Nine pairs in 14 levels of a Dirac cone, with a repulsion that is offset near the Fermi level

A grain has 14 twofold levels at ε₁, …, ε₁₄ = 0, 0.5, 0.9, 1.5, 2, 2.7, 3.4, 4.4, 5.7, 9.3, 10.7, 11.6, 12.4, 13. With b_i† creating a pair in level i and n_i = b_i†b_i = 0 or 1, H = Σ 2ε_i n_i − Σ G_ij b_i†b_j, where G_ij = 0.8 if both i and j lie in 7…12, and −0.8 otherwise. Bound the lowest energy E of 18 electrons that are all paired (2,002 states).

Bounds are rounded outwards (lower ones down, upper ones up). Gaps come from the printed numbers.

The best single filling of nine levels gives E ≤ 42.2 + 2.4 = 44.6. Second-order perturbation theory lowers that by 0.8²/7.2 + 0.8²/9.8 + 0.8²/10 + 0.8²/11.6 + … (45 terms) ≈ 1.757, to 42.843, which the bounds below show to be over E. ⟨H⟩ is linear in the positive matrix P_ij = ⟨b_i†b_j⟩ of trace 9, and a single pair's energies are ≥ 0.15, 1.12, 1.84, 2.80, 3.69, …, so E ≥ 9·0.15 = 1.35. Yang's cap of 9·6/14 = 27/7 on P's eigenvalues gives E ≥ (27/7)·0.15 + (27/7)·1.12 + (9/7)·1.84 ≥ 7.26.

Projected BCS gives E ≤ 42.805 and diagonalization gives E ≤ 42.326, a gain of 2.274 on the single filling, and gaps are shares of that. Minimizing ⟨H⟩ under more and more conditions that every state obeys (⪰ 0 marks a Gram matrix) gives lower bounds:
(1) P ⪰ 0, ⟨n_i⟩ ≤ 1 and Σ⟨n_i⟩ = 9 (105 moments, 40 ms): E ≥ 21.297, gap 925%. This optimum has |P(7,8)| = 1.00, above √((1 − ⟨n₇⟩)(1 − ⟨n₈⟩)) = √((1 − 1.00)(1 − 1.00)), which (2) forbids.
(2) Holes, ⟨b_i b_j†⟩ ⪰ 0 (105 moments, 40 ms): E ≥ 42.028, gap 13%.
(3) Positive density matrices for all 91 sets of two levels (196 moments, 0.3 s): E ≥ 42.028, no gain to these digits.
(4) ⟨n_i n_j⟩ ⪰ 0 and Σ_j ⟨n_i n_j⟩ = 9⟨n_i⟩ (196 moments, 0.3 s): E ≥ 42.098, gap 10%. This optimum violates (5), with the eigenvalue −0.0029 at k = 14.
(5) The 28 matrices ⟨m b_i†b_j + (1 − m) b_j b_i†⟩ ⪰ 0, with m = n_k or 1 − n_k and i, j ≠ k (196 moments, 0.5 s): E ≥ 42.101, gap 9.9%.
(6) Both halves of (5) separately, with Σ_(k≠i,j) ⟨n_k b_i†b_j⟩ = 8 P_ij for i ≠ j (1,288 moments, 2 s): E ≥ 42.240, gap 3.8%.
At (5), dropping (2) gives 41.926, (3) gives 42.028 and (4) gives 42.032.

Some of the moments at some of these optima (uncertified), beside the trial states':
optimum | (1) | (2) | (4) | (6) | projected BCS | diagonalization
⟨n₁⟩ | 1.00 | 0.99 | 0.99 | 0.99 | 0.99 | 0.99
⟨n₆⟩ | 0.38 | 0.98 | 0.98 | 0.98 | 0.99 | 0.98
⟨n₇⟩ | 1.00 | 0.94 | 0.95 | 0.96 | 0.96 | 0.96
⟨n₈⟩ | 1.00 | 0.91 | 0.93 | 0.94 | 0.95 | 0.95
⟨n₉⟩ | 1.00 | 0.84 | 0.90 | 0.90 | 0.92 | 0.91
⟨n₁₀⟩ | 0.28 | 0.16 | 0.12 | 0.12 | 0.10 | 0.11
⟨n₁₁⟩ | 0.19 | 0.11 | 0.08 | 0.07 | 0.06 | 0.06
⟨n₁₂⟩ | 0.15 | 0.09 | 0.06 | 0.05 | 0.05 | 0.05
⟨n₁₃⟩ | 0.00 | 0.02 | 0.02 | 0.01 | 0.003 | 0.01
⟨n₁₄⟩ | 0.00 | 0.02 | 0.02 | 0.01 | 0.002 | 0.01
P(9,1) | −0.78 | −0.03 | −0.02 | −0.02 | −0.02 | −0.02
P(9,8) | 1.00 | 0.12 | 0.08 | 0.07 | 0.06 | 0.06
P(9,10) | 0.53 | 0.27 | 0.21 | 0.21 | 0.19 | 0.19
P(9,11) | 0.44 | 0.22 | 0.16 | 0.16 | 0.15 | 0.14
P(9,14) | 0.00 | −0.08 | −0.08 | −0.07 | −0.03 | −0.06
P's top eigenvalue | 6.88 | 1.55 | 1.41 | 1.36 | 1.32 | 1.32

In all, E is 42.240 to 42.326, with the lower bound from step (6), whose own certificate isn't printed. Other sectors are bounded by separate runs of step (6) and of the trial states. A single electron added to level 10 blocks it and brings ε = 9.3, for an energy of 52.502 to 52.521, while 9 pairs have 42.240 to 42.326 and 10 have 59.717 to 59.798. The first minus the mean of the other two, an odd–even difference, is 1.440 to 1.543, so an unpaired electron in this level costs energy.